Young-diagram inequalities for an SU(4) strip with three sites and one square per cell

For each n ∈ ℤ, the sites aₙ, bₙ and cₙ have four states (colours), P swaps two sites, and

H = Σₙ [3 [P(aₙ, bₙ) + P(cₙ, aₙ₊₁) + P(aₙ, aₙ₊₁)] + 4 P(bₙ, cₙ)].

Bound the ground-state energy per cell, e, in exact rationals.

Bounds and percentage ranges are rounded outwards (lower ends down, upper ends up). The gap and percentages come from the printed bounds.

Averaged over n, let x = ⟨P(aₙ, bₙ) + P(cₙ, aₙ₊₁)⟩/2, y = ⟨P(aₙ, aₙ₊₁)⟩ and z = ⟨P(bₙ, cₙ)⟩, so that e = 6x + 3y + 4z. A block here is two groups of sites, with one coupling inside each and one between them. The sum P(A) of all swaps in a group equals Σ(column − row) over the boxes of its Young diagram, which has at most four rows and is written by row lengths. The swaps across are P(A; B) = P(A ∪ B) − P(A) − P(B), and α⊗β → γ gives the diagrams of A, B and A ∪ B. A block's lowest level, averaged over its images under the lattice's symmetries, is a linear inequality on the means, and a linear program combines these.

Single bonds give x ≥ −1, y ≥ −1 and z ≥ −1, so e ≥ −6 − 3 − 4 = −13. Such blocks of three or four gain nothing in x, y and z alone.

Blocks of five sites:
- P(a₁, c₁, b₂, a₃; a₂) is least for [211]⊗[1] → [2111], at −5 + 2 = −3, so x + y ≥ −3/2 (the last optimum had −2).
Then e = 3x + 3(x + y) + 4z ≥ −3 − 9/2 − 4 = −23/2 = −11.5. An optimal point is x = −1, y = −1/2, z = −1. Such blocks of six gain nothing in x, y and z alone.

Bring in the uncoupled p = ⟨P(aₙ, cₙ) + P(bₙ, aₙ₊₁)⟩/2, which must cancel in the end:
- P(a₁, b₁, c₁, b₂, a₃; a₂) is least for [221]⊗[1] → [2211], at −5 + 2 = −3, tied with [311]⊗[1] → [3111], so 2x + 2y + p ≥ −3.
- 2P(a₁, c₁; b₁) − P(a₁, c₁) is least for [11]⊗[1] → [111], at 2(−3 + 1) − (−1) = −3, tied with [2]⊗[1] → [21], so 2x + 2z − p ≥ −3.
Then e = (3/2)(2x + 2y + p) + (3/2)(2x + 2z − p) + z ≥ −9/2 − 9/2 − 1 = −10. An optimal point is x = −1/2, y = −1, z = −1, p = 0.

All two-group blocks of up to six among seven consecutive sites (ordered a₁, b₁, c₁, a₂, …), with 12 unknowns, stay at −10. The uncoupled p was picked with hindsight, by trying subsets of the means in this program's certificate.

From above, take products of antisymmetrized blocks. A swap is −1 inside one, and between blocks its mean is the chance of equal colours. Periods of 1, 2, 3 and 4 cells were searched.
- Single sites, repeated every two cells: give colour 1 to a₁, c₁, b₂ and colour 2 to b₁, a₂, c₂. Then x = 0, y = 0 and z = 0, so e ≤ 0.
- Pairs, repeated every two cells: antisymmetrize a₁a₂ in colours {1, 2}, b₁c₁ in colours {3, 4} and b₂c₂ in colours {3, 4}. Then x = 0, y = (−1 + 1/2)/2 = −1/4 and z = −1, so e ≤ −19/4 = −4.75.
- Up to four sites, repeated every two cells: antisymmetrize a₁b₁c₁a₂ in a singlet and b₂c₂ in colours {1, 2}. Then x = (−2×1 + 2×1/4)/4 = −3/8, y = (−1 + 1/4)/2 = −3/8 and z = −1, so e ≤ −59/8 = −7.375.

Numerically, weighted clusters of 8 sites certify e ≥ −9.144 (1 s for the best cluster tried), and a matrix-product state of bond dimension 32 certifies e ≤ −8.591 (7 s). The gap between the rational bounds −10 and −59/8 is 2.63, about 22% of the best upper bound's depth below the infinite-temperature energy of 3.25. By the numerical bounds, the rational lower bound's own error is 32 to 54% of that gap.

The matrix-product state has x = −0.6306, y = −0.3429, z = −0.9446 and p = −0.4117 (uncertified). Its excess over −10, which includes its own error, is the sum of each inequality's slack times its multiplier:

inequality | slack | multiplier | product
2x + 2y + p ≥ −3 | 0.6413 | 3/2 | 0.9620
2x + 2z − p ≥ −3 | 0.2613 | 3/2 | 0.3920
z ≥ −1 | 0.0554 | 1 | 0.0554

These products, from the rounded means, add up to 1.4094.